Two proposed lower bounds for 10 electrons (7 up, 3 down) in a 3D trap

In the 3D continuum and in oscillator units, 10 electrons (7 up, 3 down) have H = Σ (pᵢ² + rᵢ²)/2 + Σ 6/rᵢⱼ, with 45 pairs. E is the lowest energy.
Test these claims.
(a) The oscillator shells give at least 26, and by convexity the classical potential energy is at least 405/60^(1/3), so E ≥ 26 + 405/60^(1/3).
(b) The ground state without repulsion, at 26, has a mean rᵢⱼ² of 49/9. By Jensen's inequality E ≥ 26 + 270/√(49/9).

Final and intermediate bounds are rounded outwards (lower ones down, upper ones up), with their coefficients rounded in the safe direction. The gap comes from the printed bounds.

1. A determinant. Fill the unit oscillator's orbitals, labelled by Cartesian quanta: (0,0,0) (1,0,0) (0,1,0) (0,0,1) (1,1,0) (1,0,1) (0,1,1) for spin up; (0,0,0) (1,0,0) (0,1,0) for spin down. The pair distribution follows from the form factors ⟨a|e^(ik·r)|b⟩, quoted without e^(−x/2), where x = k²/2. Each mode contributes the Laguerre polynomial Lₙ(y) on the diagonal, and the squared modulus (m!/n!)y^(n−m)[Lₘ^(n−m)(y)]² between m < n quanta, with y half the square of that component of k.
Averaged over directions, the square of the diagonal form factors' sum is 100 − 220x/3 + 263x²/15 − 22x³/15 + x⁴/21.
Exchange removes the sum of all squared moduli, 7 + 2.2x² − 2x³/35 + x⁴/21 (spin up) and 3 + 8x²/15 (spin down).
Halving the rest, Σ⟨e^(ik·rᵢⱼ)⟩ = (45 − 110x/3 + 7.4x² − 74x³/105)e^(−x). By Fourier transformation, xʲe^(−x) adds to ⟨rˢ⟩ the Gaussian's value times (−s/2)(1 − s/2)…(j − 1 − s/2).
In Σ⟨1/rᵢⱼ⟩ the powers of x count as 1, 1/2, 3/4, 15/8 times √(2/π), which gives (45 − 55/3 + 5.55 − 37/28)·√(2/π) ≤ 24.651.
No particle can lose a quantum, so the centre of mass is in its ground state, and the relative motion has the oscillator energy 11 + 27/2 = 49/2, half of it kinetic.

2. The upper bound. Stretching only the relative coordinates by t gives ⟨H⟩ ≤ 3/2 + 49/(4t²) + 49t²/4 + 147.91/t. At t = 1.9, E ≤ 127.0.

3. A bound that holds. 1/r is convex in r², so 1/r ≥ 3/(2d) − r²/(2d³) for any d > 0, which leaves a solvable oscillator. The sum of rᵢⱼ² is the particle number times the sum of squared distances from the centre of mass, so only the relative modes soften, to a frequency Ω. Here Ω² = 1 − 60/d³ and the constant is 405/d. Filling shells, the relative modes give at least (49/2)Ω. At and near the optimized d:
d = 4.1: Ω = √(1 − 60/4.1³) ≥ 0.3597 and E ≥ 3/2 + (49/2)·0.3597 + 405/4.1 ≥ 109.0
d = 5.1: Ω = √(1 − 60/5.1³) ≥ 0.7400 and E ≥ 3/2 + (49/2)·0.7400 + 405/5.1 ≥ 99.0

4. The claims.
(a) comes to 129.4 (rounded down), and is false: the trial state lies at least 2.4 below it. Both numbers use the whole trap.
(b) comes to 141.7 (rounded down), and is false: the trial state lies at least 14.7 below it. Jensen's inequality needs the mean rᵢⱼ² of the interacting state, which is free to expand.

Result: 109.0 ≤ E ≤ 127.0. The gap is 17.8% of the trial energy's rise above the free level, 127.0 − 26 = 101.